Seven quantum particles joined as a network of 10 bonds: bounds from springs

Seven distinguishable particles of mass 1, except that numbers 5 and 7 have mass 10, move in the two-dimensional continuum at zero total momentum. They are bonded along 12, 13, 14, 23, 24, 26, 34, 35, 36, 37, and H = Σpᵢ²/2mᵢ + Σ_bonds v(r), with ħ = 1. Bound the ground-state energy E for v = √r and v = r⁴.

Bounds are rounded outwards (lower ones down, upper ones up), and the constants in their formulas in the safe direction; error margins can move even an exact value by one in its last digit. Percentages come from the printed numbers.

If the kinetic energy is at least Σap², with each p conjugate to its bond, then E is at least the sum of the lowest levels e(a) of ap² + v. The naive split divides each particle's 1/2m equally among its bonds. Any springs kr²/2 on the bonds give a split that wastes nothing: if their ground state has ⟨r²⟩ = D on a bond, then a = kD²/2 and p = Σₗ⟨rₗ·r⟩pₗ/⟨r²⟩ (optimized Hall–Post). In the tables D, a and e are rounded down in turn, and sums count each bond of a row. For k = 1 the normal modes' z = ω² solve (10z − 1)(z − 2)(z − 4)(z − 5)(10z² − 71z + 25) = 0, and are 0.100, 0.372, 2, 4, 5, 6.73, so Σω = ΣD ≈ 9.17.
bonds | naive a | D | a
12, 24 | 1/6 + 1/8 = 7/24 | 0.96413 | 0.46477
13, 34 | 1/6 + 1/12 = 1/4 | 0.91871 | 0.42201
14 | 1/6 + 1/6 = 1/3 | 0.99999 | 0.49999
23 | 1/8 + 1/12 = 5/24 | 0.84900 | 0.36040
26 | 1/8 + 1/4 = 3/8 | 1.06768 | 0.56997
35, 37 | 1/12 + 1/20 = 2/15 | 0.73266 | 0.26839
36 | 1/12 + 1/4 = 1/3 | 1.02226 | 0.52250

For v = √r, scaling gives e(a) ≥ 1.51575 a^(1/5). The best springs obey k ∝ 1/D^(3/4), solved by iteration (0.05 s) and rounded.
bond | naive e | e at k = 1 | tuned k | D | a | e
12 (×2) | 1.184 | 1.30039 | 0.74 | 1.11488 | 0.45989 | 1.29765
13 (×2) | 1.148 | 1.27553 | 0.78 | 1.04117 | 0.42277 | 1.27599
14 | 1.216 | 1.31953 | 0.72 | 1.16247 | 0.48648 | 1.31232
23 | 1.107 | 1.23590 | 0.83 | 0.95743 | 0.38041 | 1.24933
26 | 1.245 | 1.35455 | 0.67 | 1.27851 | 0.54758 | 1.34374
35 (×2) | 1.013 | 1.16514 | 1 | 0.74828 | 0.27996 | 1.17502
36 | 1.216 | 1.33120 | 0.7 | 1.20368 | 0.50709 | 1.32325
Summing over bonds gives E ≥ 11.474 (naive), 12.72330 (k = 1) and 12.72596 (tuned k). Parabolas α + 0.467 kr²/2 that touch v lie above it, so envelope theory gives Σα + Σω ≤ 8.312 + 8.102 × √0.467, and E ≤ 13.849. A Gaussian with variances sD has ⟨H⟩ ≤ 2.0255/s + 10.859 s^(1/4), so E ≤ 12.802 at s = 0.791. Write it as exp(−ρ²/4s). Any function of this hyperradius ρ sees at most −0.67517∇² + 5.9275 √ρ in 12 dimensions, the operator that reproduces those terms, so E ≤ 12.785.
Thus 12.72596 ≤ E ≤ 12.785. Relative to the best upper bound, the three splits fall short by 10%, 0.48% and 0.46%, and the envelope misses by 8.3%. Tuning the springs closes 4% of the gap left at k = 1.

For v = r⁴, scaling gives e(a) ≥ 2.34482 a^(2/3). The best springs obey k ∝ D, solved by iteration (0.06 s) and rounded.
bond | naive e | e at k = 1 | tuned k | D | a | e
12 (×2) | 1.031 | 1.40691 | 0.93 | 1.00459 | 0.46927 | 1.41598
13 (×2) | 0.930 | 1.31924 | 0.89 | 0.97151 | 0.42000 | 1.31505
14 | 1.127 | 1.47712 | 0.95 | 1.03695 | 0.51075 | 1.49824
23 | 0.824 | 1.18749 | 0.83 | 0.90284 | 0.33827 | 1.13837
26 | 1.219 | 1.61192 | 1 | 1.08403 | 0.58756 | 1.64491
35 (×2) | 0.611 | 0.97563 | 0.76 | 0.82902 | 0.26116 | 0.95803
36 | 1.127 | 1.52113 | 0.97 | 1.05026 | 0.53497 | 1.54523
Summing over bonds gives E ≥ 9.441 (naive), 13.20122 (k = 1) and 13.20487 (tuned k). Parabolas α + 2.66 kr²/2 that touch v lie below it, so envelope theory gives Σα + Σω ≥ −3.539 + 8.695 × √2.66, and E ≥ 10.642. A Gaussian with variances sD has ⟨H⟩ ≤ 2.1739/s + 75.594 s², so E ≤ 13.410 at s = 0.243. Functions of its hyperradius see at most −0.72464∇² + 0.44997 ρ⁴ in 12 dimensions, so E ≤ 13.348.
Thus 13.20487 ≤ E ≤ 13.348. Relative to the best upper bound, the three splits fall short by 29%, 1.1% and 1.1%, and the envelope misses by 20%. Tuning the springs closes 2% of the gap left at k = 1.